Five protons and five neutrons in the 0f7/2 shell with a Gaussian force: bounds on the lowest I = 2, T = 0 level

Five protons and five neutrons occupy one j = 7/2 orbit, a finite basis of 16 states, as in the simplest model of ⁵⁰Mn on a ⁴⁰Ca core. In MeV,
H = −2 n₀ − 1.07 n₁ − 0.53 n₂ − 0.55 n₃ − 0.28 n₄ − 0.56 n₅ − 0.16 n₆ − 1.15 n₇,
where n_J counts the pairs of angular momentum J = 0, …, 7 (isospin 1 for even J, 0 for odd). The pair energies come, scaled and rounded, from an attraction ∝ exp(−r²/μ²) that acts only in even partial waves, with μ = 0.5 in units of the oscillator length. Bound E, the lowest of the four levels with total spin I = 2 and isospin T = 0.

After allowing for any numerical error, bounds are rounded outwards (lower ones down, upper ones up), and the certificate's collected terms down. Gaps and percentages come from the printed numbers.

⟨H⟩ depends only on the mean n_J ≥ 0, so minimizing it under any conditions that every state obeys bounds E from below. There are 10·9/2 = 45 pairs, so E ≥ 45·(−2) = −90. Written as a sum over pairs, T² fixes Y = n₀ + n₂ + n₄ + n₆ at T(T + 1)/2 + 3·10·8/8 = 30. Likewise I² fixes X = 2 n₁ + 6 n₂ + 12 n₃ + 20 n₄ + 30 n₅ + 42 n₆ + 56 n₇ at I(I + 1) + 10·8·j(j + 1) = 6 + 1260 = 1266. These sum rules give −58.59, at n₀ = 139/7, n₆ = 71/7 and n₇ = 15.

The square of the rank-k multipole operator (k = 2, …, 7) can't be negative. Recoupled into pairs, it is G_k = 10 + 2 Σ R_k(J) n_J ≥ 0, with R_k(J) = −8(−1)^J{7/2 7/2 J; 7/2 7/2 k} (a 6j symbol). The isovector one (k ≥ 1) is G′_k = 30 + 2 (Σ_(J even) − 3 Σ_(J odd)) R_k(J) n_J ≥ 0. The six holes form pairs too. In a channel of w = 2J + 1 (singlet) or 3(2J + 1) (triplet) states, reordering the operators counts h_J = n_J + w(1 − 2·10/16) ≥ 0 of them, so n₀ ≥ 3/4, n₁ ≥ 3/4, n₂ ≥ 15/4, n₃ ≥ 7/4, n₄ ≥ 27/4, n₅ ≥ 11/4, n₆ ≥ 39/4 and n₇ ≥ 15/4. The SO(5) quasi-spin Casimir gives n₀ = [(10 − v)(12 − v)/4 + t(t + 1)]/8 at seniority v and reduced isospin t. State counting allows (v, t) = (4, 1) and (6, 0), with n₀ = 7/4 and 3/4, so n₀ ≤ 7/4.

Of these 22 inequalities the minimum violates 13. Each step imposes the violated one that raises the bound most. Only the closest runners-up are named, and bounds come from the unrounded minima.
1. Imposing n₀ ≤ 7/4 gives E ≥ −33.09, at n₀ = 7/4, n₂ = 169/8, n₆ = 57/8 and n₇ = 15. In its place, G₇ (which was −30) would give −40.93, G′₃ (which was −39) would give −44.86 and G₅ (which was −32) would give −44.90.
2. G′₁ = 30 − (126 n₀ − 354 n₁ + 102 n₂ − 234 n₃ + 46 n₄ − 18 n₅ − 42 n₆ + 294 n₇)/63 is −73.0 there. Imposing G′₁ ≥ 0 gives E ≥ −29.71, at n₀ = 7/4, n₁ = 383/72, n₂ = 631/48, n₆ = 725/48 and n₇ = 697/72. In its place, G₇ (which was −13) would give −30.24, n₅ ≥ 11/4 would give −30.73 and n₃ ≥ 7/4 would give −31.25.
3. G′₇ = 30 − (12870 n₀ + 30030 n₁ + 6006 n₂ + 8190 n₃ + 910 n₄ + 630 n₅ + 30 n₆ + 6 n₇)/6435 is −10.7 there. Imposing G′₇ ≥ 0 gives E ≥ −27.46, at n₀ = 7/4, n₁ ≈ 1.88, n₂ = 631/48, n₃ ≈ 4.22, n₆ = 725/48 and n₇ ≈ 8.90. In its place, n₅ ≥ 11/4 would give −28.20.
4. Imposing n₅ ≥ 11/4 gives E ≥ −27.19, at n₀ = 7/4, n₁ ≈ 2.46, n₂ = 631/48, n₃ ≈ 1.88, n₅ = 11/4, n₆ = 725/48 and n₇ ≈ 7.91. In its place, n₄ ≥ 27/4 would give −27.36.
5. G₃ = 10 − (462 n₀ + 286 n₁ + 22 n₂ − 186 n₃ − 202 n₄ + 6 n₅ + 238 n₆ − 98 n₇)/231 is −8.56 there. Imposing G₃ ≥ 0 gives E ≥ −27.07, at n₀ = 7/4, n₁ ≈ 3.606, n₂ ≈ 8.103, n₃ = 21/44, n₄ ≈ 8.251, n₅ = 11/4, n₆ ≈ 11.895 and n₇ ≈ 8.166. In its place, n₄ ≥ 27/4 would give −27.09.
6. Imposing n₃ ≥ 7/4 gives E ≥ −26.56, at n₀ = 7/4, n₁ = 185/72, n₂ ≈ 9.12, n₃ = 7/4, n₄ ≈ 6.59, n₅ = 11/4, n₆ ≈ 12.54 and n₇ = 571/72. In its place, G′₂ (which was −4.2) would give −26.76.
7. Imposing n₄ ≥ 27/4 gives E ≥ −26.54, at n₀ = 7/4, n₁ = 185/72, n₂ = 433/48, n₃ = 7/4, n₄ = 27/4, n₅ = 11/4, n₆ = 599/48 and n₇ = 571/72.
Now all 22 hold, and G′₇ and G₃ are no longer tight. For a certificate, subtract the conditions with rounded multipliers, collect terms, and give all 45 pairs the lowest coefficient:
H ≥ H − 1.4083 (7/4 − n₀) − 0.046302 G′₁ − 0.55148 h₅ − 0.53481 h₃ − 0.10611 h₄ − 0.84579 (Y − 30) − 0.007338 (X − 1266)
≥ 33.9787 − 1.3449 n₀ − 1.3449 n₁ − 1.3449 n₂ − 1.3449 n₃ − 1.3449 n₄ − 1.3449 n₅ − 1.3449 n₆ − 1.3449 n₇
≥ 33.9787 − 45·1.3449 ≥ −26.55. The unrounded certificate, which isn't printed, proves the stronger −26.54.
Leaving out one group at a time, the linear program falls to −28.65 without seniority, to −26.95 without the G′_k and to −26.76 without the hole pairs, and can spare the even-rank G_k or the odd-rank G_k.

Trial states in this sector bound E from above. One of greatest G₂, with n_J ≈ 1.68, 1.95, 6.22, 3.00, 8.95, 4.04, 13.14, 6.01, gives E ≤ −24.18. The best I = 2, T = 0 vector in 236 determinants (0.2 s), with n_J ≈ 1.71, 2.06, 5.93, 2.87, 9.34, 4.07, 13.02, 6.00, gives E ≤ −24.21. The best vector's excess of 2.34 MeV over −26.55 comes from the certificate's terms (multiplier times value in the unrounded state), led by 0.55148·1.32 for h₅ (31%), 0.046302·14.3 for G′₁ (28%), 0.53481·1.12 for h₃ (26%), 0.10611·2.59 for h₄ (12%) and 1.4083·0.0421 for (7/4 − n₀) (3%).

For O of the form a†a†a† (T1) or a†a†a (T2), the three-body terms of O†O + OO† ≥ 0 cancel, which leaves 37 matrix conditions on the n_J, of size ≤ 8. Step 7 violates 19, above all T2 at rank 1/2 and isospin 1/2. That one implies −103 n₀ − 104 n₁ − 5 n₂ + 142 n₃ + 113 n₄ − 23 n₅ − 76 n₆ + 39 n₇ ≥ 0, where step 7 has −184, and this cut alone gives −26.41. With all 37, a minimum (uncertified) has n_J ≈ 1.75, 2.15, 7.93, 2.34, 7.77, 3.26, 12.55, 7.24.
conditions | E ≥ | gap | time
sum rules | −58.59 | 2149% | <1 ms
linear program | −26.54 | 146% | 3 ms
+ T1 | −26.23 | 126% | 30 ms
+ T2 | −25.64 | 89% | 70 ms
Gaps to the upper bound are shares of the 1.60 MeV of binding below −22.61, the mean energy of all T = 0 states. So −25.64 ≤ E ≤ −24.21 MeV, with the lower bound from the T2 row, whose own certificate isn't printed.

For 10 nucleons and I = 2, each isospin has its own value of Y, and so its own two lower bounds and upper bound:
T | levels | linear program | + T1, T2 | E ≤
0 | 4 | −26.54 | −25.64 | −24.21
1 | 13 | −26.61 | −25.97 | −25.35
2 | 4 | −24.06 | −23.67 | −22.33
3 | 1 | −19.87 | −19.78 | −19.70
The best trial state has T = 1, but these figures don't exclude T = 0 as the lowest.